Bounds on the torsion barrier of HSeSeH

HSeSeH is a chain H–Se–Se–H with dihedral angle τ (0° is cis), with its middle bond along z. The geometries, and the symmetries whose lowest states are wanted, are (each labelled in its own group):
τ | Se–H | Se–Se | ∠HSeSe | state | configuration
0° | 1.48 Å | 2.43 Å | 94° | ¹A₁ in C₂v | 11a₁² 11b₂² 12a₁² 12b₂² 13a₁² 5b₁² 5a₂²
60° | 1.48 Å | 2.38 Å | 96° | ¹A in C₂ | 15a² 15b² 16a² 16b² 17a² 17b² 18a²
90° | 1.48 Å | 2.36 Å | 97° | ¹A in C₂ | 15a² 15b² 16a² 16b² 17a² 17b² 18a²
180° | 1.48 Å | 2.42 Å | 91° | ¹Ag in C₂h | 11ag² 11bu² 12bu² 12ag² 13ag² 5au² 5bg²

At each geometry Ĥ is the Coulomb Hamiltonian of 14 electrons (56 more are frozen) in 10 orbitals: the highest occupied orbitals of restricted Hartree–Fock in cc-pVTZ, and the virtual combinations that complete the STO-3G space by largest overlap. Its rounded integrals define a finite-basis problem, not the continuum one. Bound the energy differences, in mEh, from k Lanczos steps on each Hartree–Fock (HF) determinant. Bounds are rounded outwards. Widths are taken from the printed bounds; other table entries, intermediate steps and diagnostics use unrounded values.

As exceptions, Ritz differences, bounds on differences and percentages based on them come from bounds that are already rounded. The percentage after “at least” is rounded down.

Count each spectrum from its own HF energy (−4800.950 Eh at 90°), so that the first Lanczos element is a₁ = 0. Later diagonal elements are a_k, and off-diagonal ones b_k. β is the second level rounded down, proved by an untimed Cholesky factorization of the whole matrix with its lowest state lifted. Percentages are the largest uncertified weights of excitations.
τ | HF energy | states | second level | β | largest part of b₁² | b₁ | a₂ | b₂
0° | 11.27674 | 1324 | 68% 12b₂ → 13b₂ | 278 | 22% 12a₁ 12b₂ → 14a₁ 14b₂ | 243.95 | 1235.42 | 487.45
60° | 2.72055 | 2500 | 89% 17b → 18b | 184 | 18% 16a 16b → 19a 19b | 243.10 | 1242.89 | 482.87
90° | 0 | 2500 | 91% 17b → 18b | 173 | 16% 16a 16b → 19a 19b | 242.84 | 1246.72 | 482.10
180° | 8.8359 | 1324 | 78% 5bg² → 13bu² | 280 | 17% 12bu 12ag → 14ag 14bu | 243.88 | 1236.09 | 488.11

The lowest Ritz value U is an upper bound, and Temple's U − σ²/(β − U) a lower one. Lehmann's, the best from the same moments, is the lowest level after adding the diagonal element that makes β an eigenvalue. Take k = 2. At 90°, U = 1246.72/2 − √(1246.72²/4 + 242.84²) ≈ −45.63, with the residual σ = 482.10×45.63/√(242.84² + 45.63²) = 89.03, so Temple gives −45.63 − 89.03²/218.63 ≈ −81.9. Lehmann's extra element is 173 + 482.10²/(1246.72 − 173 + 242.84²/173) = 337.3, which gives −77.3. At 0°, U = 1235.42/2 − √(1235.42²/4 + 243.95²) ≈ −46.43, with the residual σ = 487.45×46.43/√(243.95² + 46.43²) = 91.14, so Temple gives −46.43 − 91.14²/324.43 ≈ −72.1. Lehmann's extra element is 278 + 487.45²/(1235.42 − 278 + 243.95²/278) = 480.8, which gives −68.4.

To enclose the difference between 0° and 90° (uncertified, 9.826), start from that of the HF energies, add a bound on the first one's correlation energy, and subtract the opposite bound on the second's. The correlation energies shown use Lehmann's bound:
k | ms | correlation, 90° | correlation, 0° | Ritz difference (no bound) | Temple | Lehmann | width/difference
1 | 7 | [−340.9, 0] | [−214.1, 0] | 11.3 | [−202.9, 352.2] | [−202.9, 352.2] | 56
2 | 14 | [−77.3, −45.6] | [−68.4, −46.4] | 10.5 | [−15.3, 46.8] | [−11.6, 42.2] | 5.5
3 | 21 | [−56.1, −50.2] | [−55.8, −51.3] | 10.18 | [4.1, 17.7] | [5.6, 16.1] | 1.1
4 | 28 | [−52.7, −51.0] | [−53.8, −52.4] | 9.88 | [7.6, 12.4] | [8.4, 11.6] | 0.33
6 | 42 | [−51.60, −51.45] | [−53.00, −52.89] | 9.84 | [9.67, 10.06] | [9.72, 9.99] | 0.027
8 | 57 | [−51.500, −51.481] | [−52.943, −52.930] | 9.83 | [9.798, 9.863] | [9.814, 9.847] | 0.0034
10 | 75 | [−51.490, −51.486] | [−52.940, −52.937] | 9.83 | [9.820, 9.832] | [9.822, 9.830] | 0.00081

Against the uncertified −51.49 and −52.94, the printed upper bounds at k = 4 are off by 0.49 and 0.54, which cancel to 0.05 in their difference. In the enclosure they add, along with Lehmann's 1.21 and 0.86, to 3.1 before its own rounding. The first row to prove that 0° lies above 90° is k = 3. Correlation within this space lowers the difference by at least 12%.

τ | largest weights (uncertified) | correlation, k = 10 | above 90° | kJ/mol | CCSD(T), kJ/mol
0° | 95% RHF and 1.6% 13a₁² → 13b₂² | [−52.940, −52.937] | [9.822, 9.830] | [25.78, 25.81] | 26.9
60° | 95% RHF and 1.2% 17a² → 18b² | [−51.864, −51.860] | [2.342, 2.351] | [6.14, 6.18] | 6.5
90° | 95% RHF and 1.0% 17a² → 18b² | [−51.490, −51.486] | 0 | 0 | 0
180° | 95% RHF and 1.3% 13ag² → 13bu² | [−52.891, −52.888] | [7.430, 7.438] | [19.50, 19.53] | 20.4

No other symmetry of the same spin in this space falls below these bounds. So in this model any path from 90° through the 0° geometry climbs at least 25.78 kJ/mol; other paths are not bounded. The last column, uncertified, correlates the valence electrons in all of cc-pVTZ. It puts 0° 4.3% above the middle of its interval.